How a Zeeman field on C4 polarizes the rest of thiazole

Thiazole, C₃H₃NS, is the planar ring S–CH–N–CH–CH, numbered 1 to 5 in that order. The ring atoms lie on a circle in the yz plane, with z pointing from its centre to S1 and numbers increasing from +z towards +y, and outside bonds are radial. It has S1–C2 = 1.73, C2–N3 = 1.31, N3–C4 = 1.35, C4–C5 = 1.39, C5–S1 = 1.71 and C–H = 1.09 Å. Ĥ is the Coulomb Hamiltonian of 6 π electrons (38 more are frozen) in 5 orbitals: π₁² π₂² π₃² of Hartree–Fock (RHF) in cc-pVDZ, and the 2 virtual π combinations closest to the STO-3G space. Its rounded integrals define a finite-basis problem, not the continuum one. Energies are in Eh, with totals counted from E(RHF) = −567.303 Eh. The Fock levels are π₁ −0.560 (26% on N3), π₂ −0.385 (50% on S1), π₃ −0.340 (31% each on C4 and C5), π₄ 0.197 (36% on C2) and π₅ 0.332 (40% on C4). Percentages are uncertified weights of orbitals on atoms and, below, of vectors in excitations i → a of the RHF determinant (only the largest are listed).

ψ is the lowest of 50 ¹A′ states (in Cs), with energy E₀. Let O_b be the π spin S_z on atom b, in Löwdin-orthogonalized projections of the valence STO-3G functions. Adding −εO_a to Ĥ, where a is C4, changes ⟨O_b⟩ by εR_b to first order. Bound R_b, first when b is C5. Bounds are rounded outwards. Widths are taken from the printed bounds; other table entries, intermediate steps and diagnostics use unrounded values.

As an exception, the self-response's ratio to the uncoupled one comes from the printed numbers. Its range is rounded outwards.

R_b = 2⟨f|K⁻¹|g⟩, where K = Ĥ − E₀, and f and g are O_aψ and O_bψ, both triplets. An untimed diagonalization, then verified, supplies ψ and the gap in K ⪰ Δ for each symmetry in which f has a part:
symmetry | states | lowest state | Δ | f consists of | ‖f‖ | ‖g‖ | ⟨f, g⟩
³A′ | 45 | 75% π₃ → π₄ | 0.189 | 46% π₃ → π₅ and 26% π₁ → π₅ | 0.398 | 0.3995 | −0.1157

For any x and y, with residuals r = f − Kx and s = g − Ky, J = ⟨f, y⟩ + ⟨x, s⟩ is off by ⟨r|K⁻¹|s⟩. As ‖2K⁻¹ − 1/Δ‖ ≤ 1/Δ, R_b lies in 2J + (⟨r, s⟩ ± ‖r‖‖s‖)/Δ (Barnsley–Robinson). With x = y = 0 this is (−0.1157 ± 0.3980×0.3995)/0.189 ≈ [−1.46, 0.23]. Taking x = f/ω, with f's mean excitation energy ω = 0.296, and y likewise, gives −0.9508 + (−0.01558 ± 0.1583×0.1545)/0.189 ≈ [−1.17, −0.90]. Later rows make J stationary in larger spaces: the span of O_cψ over all atoms c, or excitations of the determinant. Widths are relative to the uncertified R_b = −1.04.
x and y | dimension | ms | 2J | centre shift | ± | R_b | relative width | R_a
x = y = 0 | 0 | 0.9 | 0 | −0.612 | 0.841 | [−1.46, 0.23] | 162% | [0.00, 1.68]
x ∝ f, y ∝ g | 1 | 0.8 | −0.951 | −0.082 | 0.129 | [−1.17, −0.90] | 26% | [1.06, 1.34]
span of all O_cψ | 4 | 1 | −0.982 | −0.086 | 0.099 | [−1.17, −0.96] | 20% | [1.13, 1.33]
singles | 6 | 1 | −0.869 | −0.405 | 0.503 | [−1.78, −0.77] | 97% | [0.98, 1.92]
up to doubles | 24 | 1 | −0.892 | −0.389 | 0.424 | [−1.71, −0.85] | 83% | [1.04, 1.84]
up to triples | 42 | 1 | −1.04123 | −0.00298 | 0.00299 | [−1.0473, −1.0412] | 0.59% | [1.1959, 1.1996]

The 4 vectors made from the correlated ψ give an interval 4.1 times narrower than the 24 excitations of the determinant.

For all atoms, beside the uncertified sum over uncoupled RHF orbitals:
b | bonds from C4 | ⟨f, g⟩ | uncoupled | x ∝ f, y ∝ g | span of all O_cψ | up to triples | first of all the trial spaces to fix the sign
C4 | 0 | 0.1584 | 0.353 | [1.06, 1.34] | [1.13, 1.33] | [1.1959, 1.1996] | x ∝ f, y ∝ g
N3 | 1 | −0.0501 | −0.074 | [−0.48, −0.23] | [−0.46, −0.28] | [−0.3510, −0.3474] | x ∝ f, y ∝ g
C5 | 1 | −0.1157 | −0.244 | [−1.17, −0.90] | [−1.17, −0.96] | [−1.0473, −1.0412] | x ∝ f, y ∝ g
S1 | 2 | −0.0065 | −0.037 | [−0.14, −0.03] | [−0.137, −0.051] | [−0.0925, −0.0902] | x ∝ f, y ∝ g
C2 | 2 | 0.0139 | 0.002 | [0.13, 0.39] | [0.20, 0.40] | [0.2838, 0.2902] | x ∝ f, y ∝ g

Alternation of the sign with the number of bonds provably fails at S1. By the best bounds on R_a, the self-response is 3.38 to 3.40 times the uncoupled one.